Overlapping pair projectors on a graph of six sites and six bonds

Each site has d states, and Pᵢⱼ projects two sites on the pair state (i,j) = Σₖ|kk⟩/√d. Enclose the lowest eigenvalue E₀ of
  (a) H = −3P₁₂ − 3P₂₃ − 4P₃₄ − 4P₄₅ − 4P₄₆ − 3P₅₆, with d = 3
  (b) H = −3P₁₂ − 3P₂₃ − P₃₄ − 4P₄₅ − 4P₄₆ − 4P₅₆, with d = 3
  (c) H = −2P₁₂ − 3P₂₃ − 2P₃₄ − 3P₄₅ − 3P₄₆ − P₅₆, with d = 5
  (d) H = −P₁₂ − 3P₂₃ − 3P₃₄ − P₄₅ − P₄₆ − P₅₆, with d = 4

Bounds, including intermediate ones, are rounded outwards (lower ones down, upper ones up). Percentages come from the rounded numbers as printed.

(a) Giving each term its own lowest eigenvalue, E₀ ≥ −21. Two projectors that share a site obey PP′P = P/d², so their ranges overlap by 1/d. Divide each bond's coupling into weights w for its two ends. Around one site, Σ wP is then at most the top eigenvalue of the Gram matrix with diagonal w and other entries √(ww′)/d. That matrix is diagonal plus rank one, so a number λ, no less than any w, is at least that eigenvalue if Σ w/(dλ − (d − 1)w) ≤ 1. Split −H into the left sides of
  3P₁₂ + 3P₂₃ ≤ 4, as 3/6 + 3/6 = 1
  4P₃₄ + 3P₄₅ + 3P₄₆ ≤ 5.64, as 4/8.92 + 3/10.92 + 3/10.92 ≤ 0.9979
  P₄₅ + (3/2)P₅₆ ≤ 1.73, as 1/3.19 + 1.5/2.19 ≤ 0.9985
  P₄₆ + (3/2)P₅₆ ≤ 1.73, as 1/3.19 + 1.5/2.19 ≤ 0.9985
So E₀ ≥ −131/10 = −13.1.

For an upper bound, take 3a + b + c with a = (1,2)(3,4)(5,6), b = (1,2)(3,5)(4,6), c = (1,2)(3,6)(4,5). Two such products, drawn together, form loops, and overlap by d^(loops − pairs). Pᵢⱼ multiplies that by 1 if i and j are an odd number of steps apart on a loop, by 1/d if an even number, and by 1/d² if on different loops. So
  ⟨a|H|a⟩ = −(10 + 11/9) = −101/9
  ⟨a|b⟩ = 1/3, ⟨a|H|b⟩ = −(1/3)(14 + 4/3 + 3/9) = −47/9
  ⟨a|c⟩ = 1/3, ⟨a|H|c⟩ = −(1/3)(14 + 4/3 + 3/9) = −47/9
  ⟨b|H|b⟩ = −(7 + 14/9) = −77/9
  ⟨b|c⟩ = 1/3, ⟨b|H|c⟩ = −(1/3)(11 + 7/3 + 3/9) = −41/9
  ⟨c|H|c⟩ = −(7 + 14/9) = −77/9
and ⟨H⟩ = [9·(−101/9) + 6·(−47/9) + 6·(−47/9) − 77/9 + 2·(−41/9) − 77/9]/[9 + 6·(1/3) + 6·(1/3) + 1 + 2·(1/3) + 1] = −1709/141 ≤ −12.1205.

Hence −13.1 ≤ E₀ ≤ −12.1205, a gap of 10% of the trial energy's depth below the spectrum's mean (at −7/3). Numerically (uncertified) E₀ ≈ −12.3781, so the lower bound has 74% of the slack.

(b) Term by term, E₀ ≥ −19. Split −H into the left sides of
  3P₁₂ + 3P₂₃ ≤ 4, as 3/6 + 3/6 = 1
  P₃₄ + 2P₄₅ + 2P₄₆ ≤ 2.91, as 1/6.73 + 2/4.73 + 2/4.73 ≤ 0.9943
  2P₄₅ + 2P₅₆ ≤ 8/3, as 2/4 + 2/4 = 1
  2P₄₆ + 2P₅₆ ≤ 8/3, as 2/4 + 2/4 = 1
So E₀ ≥ −3673/300 ≥ −12.2434.

For an upper bound, take 2a + b + c with a = (1,2)(3,4)(5,6), b = (1,2)(3,5)(4,6), c = (1,2)(3,6)(4,5). So
  ⟨a|H|a⟩ = −(8 + 11/9) = −83/9
  ⟨a|b⟩ = 1/3, ⟨a|H|b⟩ = −(1/3)(12 + 4/3 + 3/9) = −41/9
  ⟨a|c⟩ = 1/3, ⟨a|H|c⟩ = −(1/3)(12 + 4/3 + 3/9) = −41/9
  ⟨b|H|b⟩ = −(7 + 12/9) = −25/3
  ⟨b|c⟩ = 1/3, ⟨b|H|c⟩ = −(1/3)(11 + 5/3 + 3/9) = −13/3
  ⟨c|H|c⟩ = −(7 + 12/9) = −25/3
and ⟨H⟩ = [4·(−83/9) + 4·(−41/9) + 4·(−41/9) − 25/3 + 2·(−13/3) − 25/3]/[4 + 4·(1/3) + 4·(1/3) + 1 + 2·(1/3) + 1] = −74/7 ≤ −10.5714.

Hence −12.2434 ≤ E₀ ≤ −10.5714, a gap of 20% of the trial energy's depth below the spectrum's mean (at −19/9). Numerically E₀ ≈ −11.1231, so the lower bound has 67% of the slack.

(c) Term by term, E₀ ≥ −14. Split −H into the left sides of
  2P₁₂ + 3P₂₃ ≤ 3.2, as 2/8 + 3/4 = 1
  2P₃₄ + (5/2)P₄₅ + (5/2)P₄₆ ≤ 3.31, as 2/8.55 + 2.5/6.55 + 2.5/6.55 ≤ 0.9973
  (1/2)P₄₅ + (1/2)P₅₆ ≤ 0.6, as 0.5/1 + 0.5/1 = 1
  (1/2)P₄₆ + (1/2)P₅₆ ≤ 0.6, as 0.5/1 + 0.5/1 = 1
So E₀ ≥ −7.71.

For an upper bound, take a + b with a = (1,5)(2,3)(4,6), b = (1,6)(2,3)(4,5). So
  ⟨a|H|a⟩ = −(6 + 8/25) = −158/25
  ⟨a|b⟩ = 1/5, ⟨a|H|b⟩ = −(1/5)(9 + 1/5 + 4/25) = −234/125
  ⟨b|H|b⟩ = −(6 + 8/25) = −158/25
and ⟨H⟩ = [−158/25 + 2·(−234/125) − 158/25]/[1 + 2·(1/5) + 1] = −512/75 ≤ −6.8266.

Hence −7.71 ≤ E₀ ≤ −6.8266, a gap of 14% of the trial energy's depth below the spectrum's mean (at −14/25).

(d) Term by term, E₀ ≥ −10. Split −H into the left sides of
  P₁₂ + P₂₃ ≤ 1.25, as 1/2 + 1/2 = 1
  2P₂₃ + (5/2)P₃₄ ≤ 2.87, as 2/5.48 + 2.5/3.98 ≤ 0.9932
  (1/2)P₃₄ + (1/2)P₄₅ + (1/2)P₄₆ ≤ 0.75, as 0.5/1.5 + 0.5/1.5 + 0.5/1.5 = 1
  (1/2)P₄₅ + (1/2)P₅₆ ≤ 0.625, as 0.5/1 + 0.5/1 = 1
  (1/2)P₄₆ + (1/2)P₅₆ ≤ 0.625, as 0.5/1 + 0.5/1 = 1
So E₀ ≥ −6.12.

For an upper bound, take 2a + b with a = (1,2)(3,4)(5,6), b = (1,4)(2,3)(5,6). So
  ⟨a|H|a⟩ = −(5 + 5/16) = −85/16
  ⟨a|b⟩ = 1/4, ⟨a|H|b⟩ = −(1/4)(8 + 2/16) = −65/32
  ⟨b|H|b⟩ = −(4 + 6/16) = −35/8
and ⟨H⟩ = [4·(−85/16) + 4·(−65/32) − 35/8]/[4 + 4·(1/4) + 1] = −45/8 = −5.625.

Hence −6.12 ≤ E₀ ≤ −5.625, a gap of 9.9% of the trial energy's depth below the spectrum's mean (at −5/8). Numerically E₀ ≈ −5.7016, so the lower bound has 85% of the slack.